CN¹²⁺ at a bond length of 0.6, lowest π state: bounding the mean of (2z² − x² − y²)/2 from both sides by a moment bootstrap

An electron moves around two fixed nuclei on the z axis: A, of charge 7, at z = −0.3, and B, of charge 6, at z = 0.3. Its distances are a from A and b from B. E is the lowest level with angular momentum 1 about the z axis. In atomic units, without the constant Coulomb energy between A and B,
  H = −∇²/2 + V, with V = −7/a − 6/b.
Take it as known from a trial state that E ≤ −15.00351. The trial state's other means are not bounds, however. The task is to bound the mean of (2z² − x² − y²)/2 in the exact state, without a basis set.

Use the prolate spheroidal coordinates λ = 5(a + b)/3 and μ = 5(a − b)/3, and let p = λ² − μ², so that λ ≥ 1, −1 ≤ μ ≤ 1 and V = 10μ/(3p) − 130λ/(3p). The lowest state is unique and has no nodes beyond those that its symmetry forces, so it is χ times a function of λ and μ, where χ = x + iy. As ∇²χ = 0, ∇²(χf) = χΔf, where Δf = ∇²f + 2∇χ·∇f/χ. Then
  |∇λ|² = 100(λ² − 1)/(9p), |∇μ|² = 100(1 − μ²)/(9p), ∇λ·∇μ = 0, Δλ = 400λ/(9p), Δμ = −400μ/(9p).
The quantity to bound is the mean of O = 9/200 − 9λ²/200 − 9μ²/200 + 27λ²μ²/200. In the trial state, which comes from a large variational calculation, this mean is about −0.0397 (computed).

Let ψ be the lowest state, ⟨X⟩ the mean of X with weight |ψ|², and g = ∇ ln(ψ/χ). For any function f, ⟨f(H − E)⟩ = 0, which after integrating by parts reads
  ⟨f|g|²/2 + f(V − E) − Δf/4⟩ = 0.
For any vector field Y, integrating by parts gives
  ⟨Y·g + div Y/2⟩ = 0,
where div includes the weight |χ|², so that div(h∇v) = ∇h·∇v + hΔv. Here Y and ∇f must stay bounded near the charges, have no jumps, and grow at most like a power, so that no boundary term is left. The bootstrap keeps a few of these identities, forgets that they come from a wave function, and allows any probability distribution of the configuration and of g that satisfies them. The bound is the most extreme mean of any allowed distribution. An identity that this distribution already satisfies can't improve it alone. One that it violates may not either, if other distributions tie with it. To prove a bound, add the identities with multipliers, so that f and Y become sums. Completing the square in g gives
  ⟨f(V − E) − Δf/4 + div Y/2 − |Y|²/(2f)⟩ ≤ 0, provided that f ≥ 0.
As f ≥ 0, this stays true with E raised to −15.00351. Call the function in these brackets U. Then if O + U ≥ C everywhere, ⟨O⟩ ≥ C, and if O − U ≤ C everywhere, ⟨O⟩ ≤ C. “Proved” means that this was verified rigorously for all configurations by Bernstein subdivision. Proved bounds are rounded outwards. Limits are for ε → 0⁺, and a vanishing probability can still add to a mean that is large there. The distributions are rounded, so they meet even the kept identities only to within about 3% of their terms.

Each round scans a list of 26 simple identities for single additions, taking each f with its matching Y. It also looks for groups, by adding all the identities up to some degree and, if they gain, dropping the least useful in turn. It sets aside additions that gain too little, are numerically doubtful, or would bring more than 6 new identities or 14 in all. Of the rest it keeps the one with the largest estimate of ln(old gap/new gap)/(n + 1), even if another has a better bound. Here n is the number of identities added, and the gap is to the trial state's mean of O. Any other additions shown are picked afterwards, and only if their bounds are worse and don't nearly tie. The tests on the distributions also come afterwards, and play no part in the choice.

First the lower bound. Start with (1) and (2):
  (1) f = 1: ⟨|g|²⟩/2 + 10⟨μ/p⟩/3 − 130⟨λ/p⟩/3 − E = 0.
  (2) Y = ∇λ: ⟨∇λ·g⟩ + 200⟨λ/p⟩/9 = 0.
No bound is found with these alone, so the search first adds (3) and (4):
  (3) f = λ²: ⟨λ²|g|²⟩/2 + 50⟨1/p⟩/9 − 250⟨λ²/p⟩/9 − 130⟨λ³/p⟩/3 + 10⟨λ²μ/p⟩/3 − E⟨λ²⟩ = 0.
  (4) Y = λ²∇λ: ⟨λ²∇λ·g⟩ + 100⟨λ³/p⟩/3 − 100⟨λ/p⟩/9 = 0.
With f = 0.008λ² − 0.007 and Y = (0.005 + 0.009λ²)∇λ, ⟨O⟩ ≥ −0.205 is proved.

Round 1. Some of the candidate identities:
  (5) Y = μ∇λ: ⟨μ∇λ·g⟩ + 200⟨λμ/p⟩/9 = 0.
  (6) Y = ∇μ: ⟨∇μ·g⟩ − 200⟨μ/p⟩/9 = 0.
  (7) Y = λ∇λ: ⟨λ∇λ·g⟩ + 250⟨λ²/p⟩/9 − 50⟨1/p⟩/9 = 0.
  (8) Y = λμ²∇λ: ⟨λμ²∇λ·g⟩ + 250⟨λ²μ²/p⟩/9 − 50⟨μ²/p⟩/9 = 0.
Adding identities to those kept so far would give (computed):
  (5): ⟨O⟩ ≥ −0.196
  (6): ⟨O⟩ ≥ −0.195
  (7): ⟨O⟩ ≥ −0.195
  (8): ⟨O⟩ ≥ −0.137
Keep (8). With f = 0.019 + 0.0078λ² and Y = (0.03 + 0.01λ² + 0.025λμ²)∇λ, ⟨O⟩ ≥ −0.14 is proved.
The allowed distribution with the smallest ⟨O⟩ is about this one (computed), which no wave function has:
  probability 0.90897 at λ = 1.93, μ = −0.06 (0.56 from A), with g = −1.4∇λ
  probability 0.091 at λ = 1.66, μ = −1 (on the axis, 0.20 from A), with g = −2.45∇λ
  probability 0.00003 at λ = 200, μ = 0 (in the midplane), with g = −1.28∇λ
  probability 0.034ε at λ = 1, μ = ε − 1 (at A), with g = −2.43∇λ

Round 2. Some of the candidate identities, tested on this distribution with E = −15.00351:
  (6) as above.
    Here the left side is 0 + 1.86 ≈ 1.86.
  (9) f = μ: ⟨μ|g|²⟩/2 + 100⟨μ/p⟩/9 − 130⟨λμ/p⟩/3 + 10⟨μ²/p⟩/3 − E⟨μ⟩ = 0.
    Here the left side is −3.47 − 0.93 + 5.69 + 0.23 − 2.18 ≈ −0.66.
  (5) as above.
    Here the left side is 3.10 − 2.92 ≈ 0.18.
  (7) as above.
    Here the left side is −24.2 + 29.7 − 1.7 ≈ 3.8.
  (10) Y = μ∇μ: ⟨μ∇μ·g⟩ + 50⟨1/p⟩/9 − 250⟨μ²/p⟩/9 = 0.
    Here the left side is 0 + 1.74 − 1.94 ≈ −0.20.
  (11) Y = λ∇μ: ⟨λ∇μ·g⟩ − 200⟨λμ/p⟩/9 = 0.
    Here the left side is 0 + 2.92 ≈ 2.92.
  (12) f = λ: ⟨λ|g|²⟩/2 − 100⟨λ/p⟩/9 − 130⟨λ²/p⟩/3 + 10⟨λμ/p⟩/3 − E⟨λ⟩ = 0.
    Here the left side is 19.1 − 6.4 − 46.4 − 0.4 + 28.7 ≈ −5.4.
Adding identities to those kept so far would give (computed):
  (6): ⟨O⟩ ≥ −0.128
  (11): ⟨O⟩ ≥ −0.127
  (7) and (12): ⟨O⟩ ≥ −0.128
  (5): no gain (meaning under about 1% of what is left to gain)
  (5), (6), (7), (9) and (10): ⟨O⟩ ≥ −0.072
Keep (5), (6), (7), (9) and (10). Leaving one of them out would give, for example (computed):
  (5), (6), (7) and (9) alone: ⟨O⟩ ≥ −0.114
  (5), (6), (9) and (10) alone: ⟨O⟩ ≥ −0.121
With f = 0.4773 − 0.028μ + 0.01024λ² and Y = (0.644 + 0.05λ − 0.04μ + 0.008λ² + 0.039λμ²)∇λ + (0.0754 − 0.23μ)∇μ, ⟨O⟩ ≥ −0.073 is proved.
The allowed distribution with the smallest ⟨O⟩ is about this one (computed), which no wave function has:
  probability 0.352 at λ = 1.78, μ = −0.06 (0.52 from A), with g = −1.49∇λ − 0.17∇μ
  probability 0.27 at λ = 3.02, μ = 0.03 (0.90 from B), with g = −1.52∇λ − 0.12∇μ
  probability 0.2 at λ = 1.5, μ = −0.56 (0.28 from A), with g = −1.51∇λ − 0.4∇μ
  probability 0.096 at λ = 1.32, μ = 0.62 (0.21 from B), with g = −1.5∇λ + 0.14∇μ
  probability 0.047 at λ = 2.55, μ = −1 (on the axis, 0.47 from A), with g = −1.68∇λ − 0.534∇μ
  probability 0.035 at λ = 2.8, μ = 1 (on the axis, 0.54 from B), with g = −1.73∇λ + 0.29∇μ

Round 3. Some of the candidate identities, tested on this distribution with E = −15.00351:
  (13) Y = μ²∇λ: ⟨μ²∇λ·g⟩ + 200⟨λμ²/p⟩/9 = 0.
    Here the left side is −2.58 + 2.70 ≈ 0.12.
  (14) Y = λ²∇μ: ⟨λ²∇μ·g⟩ − 200⟨λ²μ/p⟩/9 = 0.
    Here the left side is −1.61 + 1.83 ≈ 0.22.
  (15) f = μ²: ⟨μ²|g|²⟩/2 − 50⟨1/p⟩/9 + 250⟨μ²/p⟩/9 − 130⟨λμ²/p⟩/3 + 10⟨μ³/p⟩/3 − E⟨μ²⟩ = 0.
    Here the left side is 2.12 − 1.82 + 2.05 − 5.26 − 0.02 + 2.75 ≈ −0.18.
  (16) Y = λμ²∇μ: ⟨λμ²∇μ·g⟩ + 100⟨λμ/p⟩/9 − 100⟨λμ³/p⟩/3 = 0.
    Here the left side is −0.115 − 0.506 + 0.415 ≈ −0.206.
  (17) f = λμ²: ⟨λμ²|g|²⟩/2 − 50⟨λ/p⟩/9 + 50⟨λμ²/p⟩/3 − 130⟨λ²μ²/p⟩/3 + 10⟨λμ³/p⟩/3 − E⟨λμ²⟩ = 0.
    Here the left side is 4.67 − 3.18 + 2.02 − 9.42 − 0.04 + 5.46 ≈ −0.49.
Adding identities to those kept so far would give (computed):
  (13): ⟨O⟩ ≥ −0.071
  (14): no gain
  (13), (15), (16) and (17): ⟨O⟩ ≥ −0.052
Keep (13), (15), (16) and (17). Leaving one of them out would give, for example (computed):
  (13), (15) and (16) alone: ⟨O⟩ ≥ −0.071
  (13), (15) and (17) alone: ⟨O⟩ ≥ −0.055
With f = 0.2531 + 0.0016μ + 0.00859λ² + 0.096μ² − 0.07λμ² and Y = (0.3415 + 0.03λ + 0.003μ + 0.0071λ² + 0.08μ² − 0.061λμ²)∇λ + (0.0476 − 0.114μ − 0.006λμ²)∇μ, ⟨O⟩ ≥ −0.0529 is proved.

Now the upper bound. Start with (1) and (2).
No bound is found with these alone, so the search first adds (3) and (4).
With f = 0.011λ² − 0.01 and Y = (0.005 + 0.01λ²)∇λ, ⟨O⟩ ≤ 0.74 is proved.

Round 1. Some of the candidate identities:
  (18) Y = λμ∇μ: ⟨λμ∇μ·g⟩ + 50⟨λ/p⟩/9 − 250⟨λμ²/p⟩/9 = 0.
Adding identities to those kept so far would give (computed):
  (7) and (12): ⟨O⟩ ≤ 0.62
  (18): ⟨O⟩ ≤ 0.26
  (6): no gain
Keep (18). With f = 0.074 + 0.011λ² and Y = (0.14 + 0.01λ²)∇λ − 0.08λμ∇μ, ⟨O⟩ ≤ 0.27 is proved.
The allowed distribution with the largest ⟨O⟩ is about this one (computed), which no wave function has:
  probability 0.79 at λ = 1.66, μ = −0.43 (0.37 from A), with g = −1.61∇λ − 0.547∇μ
  probability 0.21 at λ = 3.84, μ = −1 (on the axis, 0.85 from A), with g = −1.22∇λ − 1.3∇μ

Round 2. Some of the candidate identities, tested on this distribution with E = −15.00351:
  (9) as above.
    Here the left side is −5.3 − 1.6 + 12.0 + 0.2 − 8.2 ≈ −2.9.
  (5) as above.
    Here the left side is 7.00 − 6.18 ≈ 0.82.
  (6) as above.
    Here the left side is −1.52 + 3.28 ≈ 1.76.
  (7) as above.
    Here the left side is −27.0 + 29.8 − 1.8 ≈ 1.0.
Adding identities to those kept so far would give (computed):
  (5) and (9): ⟨O⟩ ≤ 0.21
  (6): ⟨O⟩ ≤ 0.20
  (6) and (7): ⟨O⟩ ≤ 0.15
  (7): ⟨O⟩ ≤ 0.22
Keep (6) and (7). With f = 0.224 + 0.0095λ² and Y = (0.26 + 0.09λ − 0.009λ²)∇λ + (0.04 − 0.13λμ)∇μ, ⟨O⟩ ≤ 0.155 is proved.
The allowed distribution with the largest ⟨O⟩ is about this one (computed), which no wave function has:
  probability 0.8 at λ = 1.87, μ = −0.3 (0.47 from A), with g = −1.54∇λ − 0.44∇μ
  probability 0.17 at λ = 3.66, μ = −1 (on the axis, 0.80 from A), with g = −1.33∇λ − 1.47∇μ
  probability 0.016 at λ = 1, μ = 0.85 (between A and B, 0.045 from B), with g = −1.46∇λ + 0.3∇μ
  probability 0.014 at λ = 1, μ = −0.6 (between A and B, 0.12 from A), with g = −1.46∇λ − 0.505∇μ
  probability 0.0072ε² at λ = 1/ε + 1, μ = 1 (far away, on the axis, on the side of B), with g = 0.947∇λ

Round 3. Some of the candidate identities, tested on this distribution with E = −15.00351:
  (12) as above.
    Here the left side is 21.0 − 6.3 − 47.0 − 0.5 + 32.2 ≈ −0.6.
  (10) as above.
    Here the left side is 0.41 + 1.82 − 2.34 ≈ −0.11.
  (11) as above.
    Here the left side is −1.98 + 3.25 ≈ 1.27.
  (8) as above.
    Here the left side is −10.9 + 8.5 − 0.5 ≈ −2.9.
  (5) as above.
    Here the left side is 5.52 − 3.25 ≈ 2.27.
Adding identities to those kept so far would give (computed):
  (12): no gain
  (10): ⟨O⟩ ≤ 0.146
  (11): ⟨O⟩ ≤ 0.145
  (8): ⟨O⟩ ≤ 0.079
  (5): ⟨O⟩ ≤ 0.146
Keep (8). With f = 0.0724 + 0.0103λ² and Y = (0.09 + 0.04λ + 0.01λ² − 0.04λμ²)∇λ + (0.015 − 0.075λμ)∇μ, ⟨O⟩ ≤ 0.085 is proved.
The allowed distribution with the largest ⟨O⟩ is about this one (computed), which no wave function has:
  probability 0.91 at λ = 1.97, μ = −0.43 (0.46 from A), with g = −1.72∇λ − 0.699∇μ
  probability 0.038 at λ = 5.7, μ = −1 (on the axis, 1.4 from A), with g = −1.02∇λ − 1.09∇μ
  probability 0.029 at λ = 1, μ = −0.68 (between A and B, 0.096 from A), with g = −1.47∇λ − 0.798∇μ
  probability 0.023 at λ = 1, μ = 0.85 (between A and B, 0.045 from B), with g = −1.34∇λ + 0.589∇μ

Round 4. Some of the candidate identities, tested on this distribution with E = −15.00351:
  (5) as above.
    Here the left side is 6.26 − 4.04 ≈ 2.22.
  (10) as above.
    Here the left side is 0.97 + 2.13 − 3.65 ≈ −0.55.
  (9) as above.
    Here the left side is −5.50 − 0.81 + 7.87 + 0.44 − 6.44 ≈ −4.44.
Adding identities to those kept so far would give (computed):
  (5): ⟨O⟩ ≤ 0.065
  (10): ⟨O⟩ ≤ 0.025
  (5) and (9): ⟨O⟩ ≤ 0.058
Keep (10). With f = 0.3554 + 0.0077λ² and Y = (0.47 + 0.07λ + 0.004λ² − 0.05λμ²)∇λ + (0.075 − 0.25μ − 0.02λμ)∇μ, ⟨O⟩ ≤ 0.027 is proved.

Together, −0.0529 ≤ ⟨O⟩ ≤ 0.027.